Delsarte–Yudin bounds for 23 axes on ℝP³ with the harmonic contact repulsion max(0, 1 − r/0.8)²

N = 23 undirected axes in ℝ⁴ act as classical particles. Two at an angle θ have the distance r = sin θ. (As unit quaternions they are orientations of a rigid body, and θ is half the rotation angle.) The energy E sums max(0, 1 − r/0.8)² over all 253 pairs, and E₀ is its minimum. Particles may coincide.

Bounds are rounded outwards (lower ones down, upper ones up). Gaps and the slack on the trial come from the printed bounds, and shares of the slack are rounded so that they add up.

Write max(0, 1 − r/0.8)² as f(t), with t = cos²θ. The zonal polynomials of ℝP³ are P₁ = (4t − 1)/3, P₂ = (16t² − 12t + 1)/5, P₃ = (64t³ − 80t² + 24t − 1)/7, P₄ = (256t⁴ − 448t³ + 240t² − 40t + 1)/9, P₅ = (1024t⁵ − 2304t⁴ + 1792t³ − 560t² + 60t − 1)/11, … By the addition theorem, each structure factor S_k = 1 + (2/23) Σ_pairs P_k(t) is a sum of squares. For h = Σ c_k P_k,
E = 264.5 c₀ − 11.5 h(1) + Σ_pairs (f − h) + 11.5 Σ_(k≥1) c_k S_k,
so E₀ ≥ 264.5 c₀ − 11.5 h(1) if h ≤ f and c₁, c₂, … ≥ 0. Numerically f = 0.0243 + 0.162 P₁ + 0.242 P₂ + 0.176 P₃ + 0.0781 P₄ + 0.0453 P₅ + 0.0446 P₆ + 0.0307 P₇ + 0.0181 P₈ + … No coefficient with 1 ≤ k ≤ 20 is below −10⁻⁵.

Linear programs find h, and interval arithmetic proves h ≤ f. The dual optimum (uncertified) gives a particle w partners at each contact point t, and its first negative S_k shows the least degree worth trying next. Up to degree 1 nothing beats h = 0 noticeably.
degree | t (w) with w ≥ 0.01 | f(t) | lower bound | next S_k ≤ −0.002 (k ≤ 20) | seconds
2 | 0 (10), 0.395 (12) | 0, 0.001 | 0.104 | S₃ = −0.52 | 0.05
3 | 0.034 (11.8), 0.428 (10.2) | 0, 0.003 | 0.347 | S₆ = −0.70 | 0.04
6 | 0 (5.7), 0.078 (6.5), 0.432 (9.8) | 0, 0, 0.003 | 0.383 | – | 0.06

The best of 300 descents has, numerically, 5 kinds of site (10 + 5 + 5 + 2 + 1), with t from 0 to 0.542. Its S_k start 0.0016, 0.0046, 0.025, 2.5, 0.83, 0.38, 1.0, 1.6. Its verified energy gives 0.383 ≤ E₀ ≤ 0.512. Relative to the upper bound, the gap is 80% at degree 2, 32% at 3 and 25% at 6.

A short certificate is exactly
h = 0.01517 + 0.0996 P₁ + 0.1327 P₂ + 0.063 P₃ + 0.0057 P₆,
with h ≤ f proved on 12 subintervals. It has h(1) = 0.31617 against f(1) = 1, so E₀ ≥ 0.376. Its slack on the trial is 0.136. From unrounded values, the S_k supply 38.7% of that, including S₂ (5.2%), S₃ (13.7%) and S₆ (18.5%). The table shares out the rest, assigning the trial's pairs to the nearest local minimum of f − h.
t | P₁, P₂, P₃, P₆ | f | h | pairs | share of slack
0 | −0.333, 0.2, −0.143, 0.077 | 0 | −0.00005 | 100 | 6.9%
0.08 | −0.227, 0.028, 0.063, −0.067 | 0 | −0.00004 | 41 | 12.0%
0.433 | 0.244, −0.239, −0.059, −0.102 | 0.00345 | 0.00344 | 112 | 42.4%

The same h gives E₀ ≥ 0.007585N² − 0.158085N for every N.
N | lower | upper
21 | 0.025 | 0.203
22 | 0.193 | 0.310
23 | 0.376 | 0.512
24 | 0.574 | 0.694
25 | 0.788 | 0.987